Raising a lower bound for paired electrons, a few operators at a time: the π electrons of the molecule COC(=O)C=N

The molecule C₃H₅NO₂ (SMILES COC(=O)C=N, with its heavy atoms numbered from the left). Bond lengths in Å: C3–O4 1.20; C5–N 1.25. We keep 6 electrons in 5 localized RHF/6-31G* orbitals, and freeze the other 40. Filled in the mean field: 1 = p(O2), 2 = π(C3–O4), 3 = π(C5–N). Empty: 4 = π*(C5–N), 5 = π*(C3–O4).

We keep only the states in which every orbital is empty or holds a pair (seniority zero), so that each orbital is a pseudospin. Let b_p remove the pair from orbital p, and n_p = b_p†b_p. Operators on different orbitals commute, b_p b_p = 0 and b_p b_p† = 1 − n_p. Then H = Σ ε_p n_p + Σ_(p<q) [V_pq n_p n_q + K_pq (b_p†b_q + b_q†b_p)], where ε is the energy of a pair, V the repulsion of two pairs and K the exchange integral. It is defined by these rounded values, in millihartree, and any others are zero.
ε1 = −3767, ε2 = −3546, ε3 = −3060, ε4 = −2346, ε5 = −3005
V12 = 1062, V13 = 819, V14 = 817, V15 = 1371, V23 = 786, V24 = 822, V25 = 1743, V34 = 1719, V35 = 932, V45 = 980
K12 = 7, K13 = 1, K14 = 1, K15 = 53, K23 = 4, K24 = 5, K25 = 137, K34 = 151, K35 = 11, K45 = 5

E₀ is the lowest energy of this H for 3 pairs. Leaving out states can only raise the energy, so a lower bound for this H is not one for the whole active space. ⟨H⟩ is linear in the moments, the expectation values of normal-ordered products. As H is real, we can take the state to be real, so that a product and its adjoint have the same moment. Minimizing ⟨H⟩ over all values of the moments that meet a chosen set of necessary conditions is a semidefinite program, and gives a lower bound (the moment or sum-of-squares hierarchy, or bootstrap).

The conditions that we impose are:
- Products of occupations have the moments of some probability distribution over determinants with 3 pairs. Any other moment has the box bounds ±0.5.
- The square O†O has ⟨O†O⟩ ≥ 0 for every real combination O of the operators in a chosen basis, so that their moment matrix ⟨A†B⟩ is positive semidefinite. The basis can hold products of b, b† and n on up to two orbitals. The matrix has a block for each change in the number of pairs: b (with nb), b† (with nb†), b†b (with 1, n and nn), bb and b†b†. A moment enters the program when it first appears in H or in a condition, so a larger basis can bring new unknowns. So we test a candidate on the known part of its matrix, leaving out the operators whose products with it are new moments.

This H is small enough to diagonalize, so we do that first. To make a trial state, we take the main kets of the exact lowest state, and optimize and round their amplitudes. This trial state, which we don't normalize, gives an upper bound. Its kets list the orbitals that hold a pair.
ψ = 200|1 2 3⟩ − 39|1 2 4⟩ − 27|1 3 5⟩ − 6|2 3 5⟩ + 5|1 4 5⟩
Its energy is U ≈ −7755.411, and its correlation energy, counted from its first ket, is 49. The orbitals hold 2.00, 1.96, 1.93, 0.07 and 0.04 electrons. By the gap we mean U minus the lower bound, and by a gain or loss a rise or fall of the lower bound. We also use E₀ to judge our progress and decide when to stop.

We start with these operators in the basis:
Block b: b1, b2, b3, b4, b5
The bound is then −7758.84.

At each step we look for single operators or small groups that would rule out the current minimizer, and shortlist them, mainly by cheap estimates that use ψ. We try each candidate by solving again, and keep the one that raises the bound most per operator. Those that we show or work through are picked afterwards: the winner, and a sample that favours large gains and violations. Choices are made before rounding, and ties or very near ties are broken arbitrarily. Gains, losses and computed bounds follow from the rounded gaps, so a very small gain or loss shows as zero. Moments, matrix entries, weights and other diagnostics are each rounded from unrounded values, so they can disagree in the last digits, or show as zero when small. Numbers are computed in floating point unless they are called proved. Proved bounds are rounded outwards, and the windows between them come from the printed numbers, as do percentages. By the minimizer we mean the optimal moments, taken near their analytic centre if they aren't unique.

The dual solution is a certificate: it writes ⟨H⟩ as the bound plus nonnegative terms, such as weighted squares. A term's slack is its value in ψ, so the slacks add up to the gap and show where the bound, or ψ, falls short. In a tight certificate, an operator's square can therefore have a large weight only if the operator nearly annihilates ψ. A certificate's split into squares isn't unique, so squares that we quote in different places can come from different splits.

Step 1. The gap is 3.43. We try 24 candidates, and show 9.
Terms with most slack, taking at most one from each block: 3.3(0.5 + ⟨b2†b3⟩) has 1.7; the square of b5 + 0.14 b2 + 0.05 b1 + 0.03 b4 + … with weight 1014 has 0.8.
(a) The minimizer has ⟨b2†b3⟩ = −0.5 (0.00 in ψ; coefficient 8 in ⟨H⟩, counting every term with this moment), ⟨n3⟩ = 0.96 and ⟨n2n3⟩ = 0.94. For O = b2†b3 − 0.6 n3 + 0.8,
⟨O†O⟩ = [⟨n3⟩ − ⟨n2n3⟩] + 0.36⟨n3⟩ + 0.64 + 1.6⟨b2†b3⟩ − 0.96⟨n3⟩ = 0.02 + 0.35 + 0.64 − 0.80 − 0.92 = −0.71, against 0.079 in ψ.
Adding the constant, b2†b3 and n3 would constrain ⟨b2†b3⟩, whose box-bound term has slack 1.67. They gain 1.57.
(b) The minimizer has ⟨n2⟩ = 0.97. For O = b3 − 0.9 n2b3 + 0.5 b2,
⟨O†O⟩ = ⟨n3⟩ + 0.81⟨n2n3⟩ + 0.25⟨n2⟩ − 1.8⟨n2n3⟩ + ⟨b2†b3⟩ = 0.96 + 0.76 + 0.24 − 1.69 − 0.50 = −0.23, against 0.27 in ψ.
Adding n2b3 would bring in the new moments ⟨n2b1†b3⟩, ⟨n2b3†b4⟩ and ⟨n2b3†b5⟩. It gains 1.13.
(c) The minimizer has ⟨b1†b2⟩ = 0.5 (0.00 in ψ; coefficient 14 in ⟨H⟩) and ⟨n1n2⟩ = 0.97. For O = b2† − n2b1†,
⟨O†O⟩ = [1 − ⟨n2⟩] + [⟨n2⟩ − ⟨n1n2⟩] − 2⟨b1†b2⟩ = 0.03 + 0.00 − 1.00 = −0.97, against 0.01 in ψ.
Adding b2† and n2b1† would constrain ⟨b1†b2⟩, whose box-bound term has slack 0.16. They gain 0.16.
Gains from other candidates: n2 and b2†b3 → 1.13; n3b2 → 1.05; b1† and b2† → 0.16; b2† and b3† → 1.57; n1b2† and n2b1† → 0.16; n2b3† and n3b2† → 1.57.
We keep n2b3. To see why n2b3 and b3 go together, note that n2b3|1 2 3⟩ = b3|1 2 3⟩. So this ket of ψ is annihilated by n2b3 − b3. Its square averages to 0.017 in ψ, against 0.95 for n2b3 alone. The new certificate has n2b3 in the square of b3 − n2b3 + 0.17 b2, with weight 10.

If a square averages to −v at the minimizer, forcing it up to zero should raise the bound by about kv²/2, where k is its stiffness. A new operator often gains more than that, since it allows other squares too. One extra solve gives the stiffness of every square: 1/k = gᵀ(∇²Φ)⁻¹g, where g is the gradient of that average with respect to the independent moments, and Φ = −μ Σ log det is the interior-point solver's barrier, summed over the blocks and scalar inequalities, at the central path's point with μ = gap/200. These estimates can be a poor guide, so we leave them out at steps where box bounds account for much of the gap, and out of a step's table, or its set of worked examples, if that has an estimate far above the gap.

Step 2. The gap is 2.296. We try 23 candidates, and show 7.
The minimizer has ⟨b3†b5⟩ = 0.039 (0.00 in ψ; coefficient 22 in ⟨H⟩), ⟨n2⟩ = 0.973, ⟨n3⟩ = 0.964, ⟨n5⟩ = 0.027, ⟨n2n3⟩ = 0.937, ⟨n2n5⟩ = 0 and ⟨n2b3†b5⟩ = 0.013. For O = b2†b3† − b2†b5†,
⟨O†O⟩ = [1 − ⟨n2⟩ − ⟨n3⟩ + ⟨n2n3⟩] + [1 − ⟨n2⟩ − ⟨n5⟩ + ⟨n2n5⟩] − 2[⟨b3†b5⟩ − ⟨n2b3†b5⟩] = 0.000 + 0.000 − 0.052 = −0.052, against 0.0006 in ψ.
Adding b2†b3† and b2†b5† would give the enlarged matrix the lowest eigenvalue −0.026, whose eigenvector's square has stiffness 6000, which suggests a gain of 2.0. They gain 0.465.
Other candidates:
add | lowest eigenvector of the enlarged matrix | eigenvalue −v | eigenvector's square in ψ | k | kv²/2 | gain
n1, b1†b3, n1n3 | 0.7 b1†b3 + 0.5 n1 − 0.4 n1n3 | −0.37 | 0.034 | 29 | 2.0 | 0.277
n1b4 | 0.7 b4 − 0.7 n1b4 − 0.07 b1 | −0.0046 | 0.0051 | 35000 | 0.37 | 0.260
n1b5 | 0.8 b5 − 0.6 n1b5 + 0.09 b1 | −0.0075 | 0.0051 | 37000 | 1.0 | 0.416
n5b3 | 0.6 b3 − 0.6 n2b3 − 0.4 n5b3 − 0.4 b5 | −0.0073 | 0.0040 | 38000 | 1.0 | 0.459
b1†, b3† | 0.7 b1† + 0.7 b3† | −0.48 | 0.018 | 19 | 2.2 | 0.277
b2†, n2b1† | 0.7 n2b1† − 0.7 b2† | −0.49 | 0.005 | 20 | 2.4 | 0.234
We keep n5b3. The new certificate has n5b3 in the square of b3 − n2b3 − n5b3 + …, with weight 547.

Step 3. The gap is 1.837. We try 24 candidates, and show 8.
Terms with most slack: the square of b5 + 0.13 b2 + 0.05 b1 + … with weight 926 has 0.87; 0.49(0.5 + ⟨n2b1†b3⟩) has 0.25.
The minimizer has ⟨n2b1†b3⟩ = −0.5 (0.00 in ψ; coefficient 0 in ⟨H⟩), ⟨n2⟩ = 0.97, ⟨n3⟩ = 0.96, ⟨n1n3⟩ = 0.96 and ⟨n2n3⟩ = 0.94. For O = n3b1† + n2b3†,
⟨O†O⟩ = [⟨n3⟩ − ⟨n1n3⟩] + [⟨n2⟩ − ⟨n2n3⟩] + 2⟨n2b1†b3⟩ = 0.00 + 0.03 − 1.00 = −0.97, against 0.04 in ψ.
Adding n3b1† and n2b3† would give eigenvalue −0.48 and stiffness 20, so we expect 2.3, except that a gain can't exceed the gap. They gain 0.266.
Other candidates:
add | eigenvector | −v | in ψ | k | kv²/2 | gain
b1†b2, b3†b2 | 0.7 b1†b2 + 0.7 b3†b2 | −0.48 | 0.018 | 20 | 2.3 | 0.266
n1b4 | 0.7 b4 − 0.7 n1b4 − 0.06 b1 | −0.0030 | 0.0032 | 45000 | 0.20 | 0.189
n1b5 | 0.8 b5 − 0.6 n1b5 − 0.3 n5b3 + 0.1 b1 | −0.010 | 0.011 | 9800 | 0.49 | 0.269
n3b2 | 0.6 b2 − 0.6 n3b2 + 0.4 n5b3 + 0.3 b3 + … | −0.0073 | 0.021 | 550 | 0.015 | 0.029
n5b4 | 0.8 n5b4 + 0.5 b4 + 0.1 n5b3 + 0.1 b3 + … | −0.0015 | 0.00006 | 8400 | 0.009 | 0.013
b2†, n2b1† | 0.7 n2b1† − 0.7 b2† | −0.49 | 0.005 | 8.1 | 1.0 | 0.147
b1†b5†, b3†b5† | 0.7 b1†b5† + 0.7 b3†b5† | −0.48 | 0.017 | 20 | 2.3 | 0.267
We keep n1b5.

Step 4. The gap is 1.568. We try 23 candidates, and show 10.
The minimizer has ⟨b1†b2⟩ = −0.34 (0.00 in ψ; coefficient 14 in ⟨H⟩), ⟨n1⟩ = 1, ⟨n2⟩ = 0.98 and ⟨n1n2⟩ = 0.985. For O = b1 − n2b1 + 0.3 b2,
⟨O†O⟩ = ⟨n1⟩ + ⟨n1n2⟩ + 0.09⟨n2⟩ − 2⟨n1n2⟩ + 0.6⟨b1†b2⟩ = 1.000 + 0.985 + 0.088 − 1.970 − 0.204 = −0.101, against 0.11 in ψ.
Adding n2b1 would bring in the new moments ⟨n2b1†b4⟩, ⟨n2b1†b5⟩ and ⟨n2n5b1†b3⟩, and give eigenvalue −0.081 and stiffness 100, so we expect 0.33. It gains 0.632.
Other candidates:
add | eigenvector | −v | in ψ | k | kv²/2 | gain
b1†b2, b3†b2 | 0.7 b1†b2 + 0.7 b3†b2 | −0.48 | 0.018 | 31 | 3.6 | 0.286
n1b3 | 0.7 n1b3 − 0.5 n2b3 − 0.3 b1 − 0.3 b3 + … | −0.14 | 0.14 | 97 | 1.0 | 0.217
n3b1 | 0.6 b1 − 0.5 n3b1 − 0.4 n5b3 + 0.3 n2b3 + … | −0.14 | 0.10 | 89 | 0.87 | 0.250
n5b1 | 0.7 n5b1 − 0.7 n5b3 − 0.05 b3 + 0.04 b1 + … | −0.10 | 0.024 | 37 | 0.19 | 0.056
n5b2 | 0.8 n5b2 + 0.5 n5b3 + 0.3 b3 − 0.3 n2b3 + … | −0.044 | 0.012 | 190 | 0.18 | 0.070
n2b1†, n1b3† | 0.7 n2b1† + 0.7 n1b3† | −0.48 | 0.018 | 31 | 3.6 | 0.286
n1b3†, n3b1† | 0.7 n3b1† + 0.7 n1b3† | −0.38 | 0.018 | 18 | 1.3 | 0.214
n3b1†, n2b3† | 0.7 n3b1† + 0.7 n2b3† | −0.48 | 0.018 | 31 | 3.6 | 0.286
b1†b5†, b3†b5† | 0.7 b1†b5† + 0.7 b3†b5† | −0.48 | 0.017 | 31 | 3.6 | 0.286
We keep n2b1.

In tables, O combines the new operators, and perhaps some already in the basis, so that its square has a negative average at the minimizer.

Step 5. The gap is 0.936. We try 23 candidates, and show 9.
Terms with most slack: 0.87(0.5 + ⟨n2b1†b3⟩) has 0.44; the square of b5 + 0.13 b2 − 0.08 n1b5 + 0.05 b1 + … with weight 1157 has 0.32.
The minimizer has ⟨n2b1†b3⟩ = −0.5 (0.00 in ψ; coefficient 0 in ⟨H⟩), ⟨n2⟩ = 0.98, ⟨n1n2⟩ = 0.98 and ⟨n2n3⟩ = 0.95. For O = b1†b2 + b3†b2,
⟨O†O⟩ = [⟨n2⟩ − ⟨n1n2⟩] + [⟨n2⟩ − ⟨n2n3⟩] + 2⟨n2b1†b3⟩ = 0.00 + 0.03 − 1.00 = −0.97, against 0.04 in ψ.
Adding b1†b2 and b3†b2 would constrain ⟨n2b1†b3⟩, whose box-bound term has slack 0.44. They gain 0.440.
Other candidates:
add | O | ⟨O†O⟩ | in ψ | gain
b1†b3, n2, n2n3 | b1†b3 + 0.7 n2 − 0.5 n2n3 | −0.64 | 0.056 | 0.440
n1b3 | b3 − 0.9 n1b3 + 0.5 n2b1 | −0.24 | 0.26 | 0.560
b1†, n2b1†, n2b3† | n2b3† + 0.7 b1† + 0.7 n2b1† | −1.4 | 0.04 | 0.440
b1†, n2b3† | b1† + n2b3† | −1.0 | 0.04 | 0.440
n2b1†, n1b3†, n3b1† | n1b3† + 0.7 n2b1† + 0.7 n3b1† | −1.3 | 0.04 | 0.451
n2b1†, n2b3† | n2b1† + n2b3† | −1.0 | 0.04 | 0.440
n3b1†, n2b3† | n3b1† + n2b3† | −1.0 | 0.04 | 0.440
b1†b5†, b3†b5† | b1†b5† + b3†b5† | −1.0 | 0.04 | 0.448
We keep n1b3. Note that n1b3|1 2 3⟩ = b3|1 2 3⟩. So this ket of ψ is annihilated by n1b3 − b3. Its square averages to 0.001 in ψ, against 1.0 for n1b3 alone. The new certificate has n1b3 in the square of b3 − 0.5 n2b3 − 0.5 n5b3 − 0.5 n1b3 + …, with weight 2456.

Step 6. The gap is 0.376. We try 25 candidates, and show 8.
Terms with most slack: the square of b5 + 0.12 b2 − 0.12 n1b5 + 0.05 b1 + … with weight 1251 has 0.29.
The minimizer has ⟨n3n5⟩ = 0.0191 (0.0181 in ψ). For A = b3†b5 and B = b4†b5,
⟨A†A⟩ = ⟨n5⟩ − ⟨n3n5⟩ = 0
⟨A†B⟩ = ⟨n5b3†b4⟩ = −0.0037, ⟨B†B⟩ = ⟨n5⟩ − ⟨n4n5⟩ = 0.019
So O = A + 0.2B has ⟨O†O⟩ = −0.00072, against 0.000038 in ψ.
Adding b3†b5 and b4†b5 would give eigenvalue −0.00069 and stiffness 71000, so we expect 0.017. They gain 0.008.
Other candidates:
add | eigenvector | −v | in ψ | k | kv²/2 | gain
n2b4 | 0.8 b4 − 0.5 n2b4 + 0.2 b3 − 0.09 n2b3 + … | −0.00041 | 0.000025 | 200000 | 0.017 | 0.008
n2b5 | 0.8 n2b5 + 0.4 b5 + 0.4 n1b5 + 0.1 n5b3 + … | −0.00020 | 0.00035 | 690000 | 0.014 | 0.037
n5b2 | n5b2 + 0.2 b3 − 0.2 n2b3 + 0.1 n5b3 + … | −0.00060 | 0.0023 | 1300 | <0.001 | 0.001
b1†, b5†, n1b2† | 0.7 b1† + 0.7 n1b2† + 0.1 b5† | −0.011 | <0.0001 | 770 | 0.047 | 0.044
b1†, n1b2†, n1b5† | 0.7 b1† + 0.7 n1b2† + 0.1 n1b5† | −0.011 | <0.0001 | 770 | 0.047 | 0.044
b5†, n1b2†, n2b1† | 0.7 n2b1† + 0.7 n1b2† + 0.1 b5† | −0.011 | <0.0001 | 750 | 0.045 | 0.041
b3b5, b4b5 | b4b5 + 0.2 b3b5 | −0.00068 | 0.000029 | 71000 | 0.016 | 0.008
We keep n2b5. Note that n2b5|2 3 5⟩ = n2b1|1 2 3⟩. These kets have amplitudes −6 and 200 in ψ, so they cancel in n2b5 + 0.03 n2b1. Its square averages to 0.000032 in ψ, against 0.00085 for n2b5 alone. The new certificate has n2b5 in the square of n2b5 − 0.4 b5 − 0.05 b2 + 0.04 n2b1 + …, with weight 2605.

Step 7. The gap is 0.339. We try 24 candidates, and show 6.
For A = b2†b3† and B = b2†b4†,
⟨A†A⟩ = 1 − ⟨n2⟩ − ⟨n3⟩ + ⟨n2n3⟩ = 0
⟨A†B⟩ = ⟨b3†b4⟩ − ⟨n2b3†b4⟩ = −0.0034, ⟨B†B⟩ = 1 − ⟨n2⟩ − ⟨n4⟩ + ⟨n2n4⟩ = 0.018
So O = A + 0.2B has ⟨O†O⟩ = −0.00064, against 0.000004 in ψ.
Adding b2†b3† and b2†b4† would give eigenvalue −0.00064 and stiffness 82000, so we expect 0.017. They gain 0.007.
Other candidates:
add | eigenvector | −v | in ψ | k | kv²/2 | gain
n5b1 | 0.6 b3 − 0.5 n5b1 − 0.5 n1b3 + 0.3 b1 + … | −0.0023 | 0.00085 | 870 | 0.002 | 0.003
b1†, b2†, b5† | 0.7 b1† + 0.7 b2† + 0.1 b5† | −0.012 | <0.0001 | 610 | 0.044 | 0.066
b1†, b5†, n1b2† | 0.7 b1† + 0.7 n1b2† + 0.1 b5† | −0.012 | <0.0001 | 620 | 0.045 | 0.065
b1†, n1b2†, n1b5† | 0.7 b1† + 0.7 n1b2† + 0.1 n1b5† | −0.012 | <0.0001 | 620 | 0.045 | 0.065
b2†, b5†, n2b1† | 0.7 n2b1† + 0.7 b2† + 0.1 b5† | −0.012 | <0.0001 | 590 | 0.042 | 0.055
We keep b1†, b2† and b5†. Note that b2†|1 3 5⟩ = b5†|1 2 3⟩. These kets have amplitudes −27 and 200 in ψ, so they cancel in b2† + 0.14 b5†. Its square averages to 0.00003 in ψ, against 0.018 for b2† alone. The new certificate has b5† in the square of b2† + 0.82 b1† + 0.16 b5†, with weight 188, and its cross terms with b5† supply 61 of the coefficient 274 of ⟨b2†b5⟩ in ⟨H⟩.

With 9 operators added, the bound is −7755.684 and the gap is 0.273. We stop here, because little is left to gain in this way.

Gains from completing one block: b†b → 0.110; b → 0.096; b† → 0.110; bb → 0.021; b†b† → 0.095.
Putting every allowed operator into the basis would leave a gap of 0.163.

To see which of the first 6 choices still matter, we take each out of the final basis in turn:
operators | gain when added | loss if removed now
n2b3 | 1.13 | 1.716
n5b3 | 0.459 | 0.430
n1b5 | 0.269 | 0.158
n2b1 | 0.632 | 0.050
n1b3 | 0.560 | 0.570
n2b5 | 0.037 | 0.059

A cheaper search takes the candidate with the highest score per operator at each step, without trying the others. Let −v be the lowest eigenvalue that the candidate's block would have at the minimizer, and s the average in ψ of that eigenvector's square. From the same start, each score picks up to 9 operators, and stops sooner if it finds no candidate that fits. These are its picks, and the gap after each:
By the violation v: b1† and b2† → 3.27; b3† → 1.403; b4† → 1.310; b5† → 0.243; n5b3† → 0.242; n5b4† → 0.234; n2b3† → 0.230; n2b4† → 0.229.
By the relative violation v/(v + s): n1b5 → 3.16; n2b1 → 2.490; n5b1 → 2.490; n1b3 → 2.065; n3b1 → 2.040; n4b1 → 2.036; n1b4 → 2.034; b1†b2† and b1†b3† → 2.033.
By their product v²/(v + s): b1† and b2† → 3.27; b3† → 1.403; b4† → 1.310; b5† → 0.243; n5b3† → 0.242; n5b4† → 0.234; n2b3† → 0.230; n2b4† → 0.229.
The search above left 0.273 after 9 operators.

The sum-of-squares certificate for the conditions that we chose, rounded to rational numbers and verified in exact arithmetic, proves E₀ ≥ −7755.685. These are some of its main squares:
weight | operator | slack
2384 | n2b5 − 0.54 b5 + 0.2 n1b5 − 0.04 b2 + … | 0.100
927 | b3 − 0.5 n2b3 − 0.49 n5b3 − 0.47 n1b3 + … | 0.019
753 | b4 + 0.1 n2b3 + 0.1 n5b3 + 0.09 n1b3 + … | 0.045
327 | b5 + 0.15 b2 + 0.12 n1b5 + 0.03 n5b3 + … | 0.054
225 | b2† + 0.13 b5† | 0.0004
117 | n1b5 + 0.14 b2 + 0.05 n1b3 − 0.04 n2b3 + … | 0.006
Note that b5|1 3 5⟩ = b2|1 2 3⟩. These kets have amplitudes −27 and 200 in ψ, so they cancel in b5 + 0.14 b2. Its square averages to 0.00090 in ψ, against 0.019 for b5 alone.

With the trial state, we have proved −7755.685 ≤ E₀ ≤ −7755.410, a window of 0.275, or 0.56% of ψ's correlation energy. Our earlier diagonalization gave E₀ ≈ −7755.573, so the lower bound is off by 0.112 and the upper by 0.163.